Frustrating spins 1 and 3/2 on a centred octahedron

Sites 1, 2, 4, 6, 7 have spin s = 3/2; sites 3, 5 have spin s = 1. H = Σ J Sᵢ·Sⱼ over 18 bonds:
J = 4 on 1–3, 1–5, 3–6, 5–6
J = 1 on 1–2, 1–4, 1–7, 2–6, 4–6, 6–7
J = x on 2–3, 2–5, 2–7, 3–4, 3–7, 4–5, 4–7, 5–7
As x rises from 0, bound the first point x* at which the ground state's total spin changes.

Bounds are rounded outwards (lower ones down, upper ones up), and the intercepts and slopes of the states' lines are rounded up. Percentages come from the printed bounds.

Write H = A + xB. For x ≤ 0, Lieb–Mattis applies to the sublattices {1,6} and {2,3,4,5,7}, of spins 2×3/2 = 3 and 3×3/2 + 2×1 = 13/2, so S = 7/2. Let E be the lowest energy with S = 7/2, and F that of the other 9 sectors. Certified diagonalization (<0.1 s) gives, at x = 0:
S | multiplets | energy ≥ | slope ⟨B⟩ ≤
1/2 | 144 | −37.173 | −3.209
3/2 | 244 | −39.638 | 1.013
5/2 | 276 | −42.215 | 6.344
7/2 | 246 | −44.869 | 12.735
9/2 | 180 | −38.084 | 11.727
11/2 | 109 | −29.389 | 10.544
13/2 | 54 | −18.094 | 10.085
The 3 sectors left out have energy ≥ −3.400.

Split B into solvable pieces, with S(…) summing spins:
  0.5 S(2,4)·S(3,5) ≥ −0.5×2×(3 + 1) = −4
  0.25 S(2,3,7)² ≥ 0; likewise S(2,5,7)², S(3,4,7)² and S(4,5,7)²
Pairs in several pieces get their full J: 2×0.5 = 1 on 2–3, 2–7, 3–7 (and pairs equivalent by symmetry). Subtract the squares' s(s+1) terms, 2×3.75 + 1×2 = 9.5. So B ≥ −4 − 9.5 = −13.5. By Weyl, F ≥ −42.215 − 13.5x while E's state at x = 0 gives E ≤ −44.868 + 12.735x, so x* ≥ 2.653/26.235 ≥ 0.101.

E and F are concave, so they lie above their chords and below their states' lines ⟨A⟩ + x⟨B⟩. The spin holds while one of E's lines is under F's chords, and has changed once one of F's lines is under E's chords. A coarse scan first finds the spin changed at x = 0.5, so start there.
x = 0.5: E ≥ −38.637 with line −44.682 + 12.092x, and F ≥ −39.201 (S = 3/2) with line −39.55 + 0.701x.
  −44.682 + 12.092x minus F's chord is −2.467 at 0 and 0.565 at 0.5, so x* ≥ 0.5×2.467/3.032 ≥ 0.406.
  S = 5/2's line from x = 0, −42.214 + 6.344x, minus E's chord is 2.655 at 0 and −0.405 at 0.5, so x* ≤ 0.5×2.655/3.06 ≤ 0.434.
x = 0.42: E ≥ −39.6102 with line −44.7517 + 12.242x, and F ≥ −39.6213 (S = 5/2) with line −42.1249 + 5.9613x.
  −44.7517 + 12.242x minus F's chord is −2.5367 at 0 and 0.01124 at 0.42, so x* ≥ 0.42×2.5367/2.54794 ≥ 0.4181.
  −42.1249 + 5.9613x minus E's chord is 2.7441 at 0 and −0.010954 at 0.42, so x* ≤ 0.42×2.7441/2.755054 ≤ 0.4184.

So 0.4181 ≤ x* ≤ 0.4184. The width is 0.072% of the lower end, and Weyl's bound reached 24% of that end. To first order in x, S = 5/2 would cross at (−42.215 + 44.869)/(12.735 − 6.344) ≈ 0.415. Classical spins start to cant near 0.462. Further diagonalization finds a ground state with S = 5/2 at x = 0.42; S = 3/2 at x = 0.5; S = 1/2 at x = 1 and 1.5; S = 3/2 at x = 2; S = 5/2 at x = 3, 5 and 10.